Temple's bound with a proved gap for a Möbius ladder with 4 rungs in the Hubbard model

The eight sites have one orbital each, and the 12 bonds are 1–2–…–8, 1–5, 1–8, 2–6, 3–7 and 4–8. The Hamiltonian is H = −t Σ hᵢⱼ + U Σ nᵢ↑nᵢ↓, where hᵢⱼ = Σσ (c†ᵢσ cⱼσ + h.c.) hops along a bond. Here t = 1 and U = 4, so energies are in units of t.

With four electrons and total spin 0, this finite lattice model has 336 multiplets, with energies E₀ ≤ E₁ ≤ …. We bound E₀ from both sides, using only products of the Hamiltonian with vectors.

Bounds are rounded outwards: lower ones (including Temple's ρ) down, and upper ones (the mean energies) up, after a tiny safety margin that can shift even round values. Differences and percentages come from the printed numbers.

Temple's inequality says that a state with mean energy m and variance σ² gives E₀ ≥ m − σ²/(ρ − m), provided that m < ρ ≤ E₁. It follows from ⟨(H − E₀)(H − ρ)⟩ ≥ 0. A Ritz value for E₁ is an upper bound, so it can't serve as ρ. But the repulsion is positive, so no level Eⱼ falls as U grows, and at U = 0 all are known. The one-electron levels are −3, −1 (twice), −0.414 (twice), 1 and 2.414 (twice). Listing their occupations from the lowest up, the free singlets begin:

level | occupations | energy
E₀–E₂ | 22, 211, 202 | −8.000
E₃–E₆ | 2101, 21001, 2011, … | −7.414
E₇–E₉ | 20011, 2002, 20002 | −6.828

The free E₁ gives ρ = −8.001, but at U = 4 the best trial state has m = −7.0916194, which is above it. So start from E₇ ≥ −6.829 and raise U in steps, with the start and the steps planned from the numerical low spectrum up to the final U. Eⱼ ≥ x means that at most j levels lie below x, so finding i of them in a window under x leaves at most j − i below the window, there and at all larger U. Residuals verify each value to 10⁻⁴ (0.01 s in all, without the planning).

U | known | eigenvalues found below that | conclusion
1.05 | E₇ ≥ −6.829 | −6.8482, −6.8482, −6.8607, −6.8607 | E₃ ≥ −6.861
2.4 | E₃ ≥ −6.861 | −6.8746 | E₂ ≥ −6.875
3.1 | E₂ ≥ −6.875 | −6.8863 | E₁ ≥ −6.887

So ρ = −6.887 is valid at U = 4, whereas such a chain from E₃ is estimated to end near −7.47. The trial states are Lanczos vectors grown from the best combination of the three lowest free singlets, which has Σ⟨nᵢ↑nᵢ↓⟩ = 0.375, and so m ≈ −8.000 + 4×0.375. The tridiagonal matrix begins with −6.50, 1.76, 4.47, 4.98, 2.69 on its diagonal and 2.18, 2.77, 4.96, 3.22 beside it. Lehmann's bound is Temple's for the vector of the same Krylov space that makes it highest. Widths are shares of the 0.593 that m gains in all.

Lanczos steps | m ≥ E₀ | σ² | ρ − m | Temple | width | Lehmann | width
0 | −6.499 | 4.75 | −0.388 | no bound | – | no bound | –
1 | −7.0396 | 0.443 | 0.1526 | −9.95 | 491% | −9.77 | 460%
2 | −7.080 | 0.0934 | 0.193 | −7.57 | 83% | −7.48 | 67%
3 | −7.090 | 0.0101 | 0.203 | −7.140 | 8.4% | −7.134 | 7.4%
4 | −7.09137 | 0.00167 | 0.20437 | −7.0996 | 1.4% | −7.0983 | 1.2%
6 | −7.09161 | 0.000041 | 0.20461 | −7.09182 | 0.035% | −7.09178 | 0.029%
8 | −7.0916194 | 0.00000035 | 0.2046194 | −7.091622 | 0.00044% | −7.091621 | 0.00027%

Taking E₀ ≈ −7.0916194, after two steps the upper bound is off by 0.012 and Temple's by 0.48. The inequality allows the admixed states to sit at ρ, 0.205 above E₀, while their typical excitation energy σ²/(m − E₀) is 0.0934/0.012 ≈ 7.8. The numerical E₁ ≈ −6.733 in place of ρ would narrow Temple's last bracket by a factor of 1.75. Temple's last bound is −7.091622, and Lehmann's best gives −7.091621 ≤ E₀ ≤ −7.0916194. This singlet is nondegenerate, with the next at least 0.2046194 higher.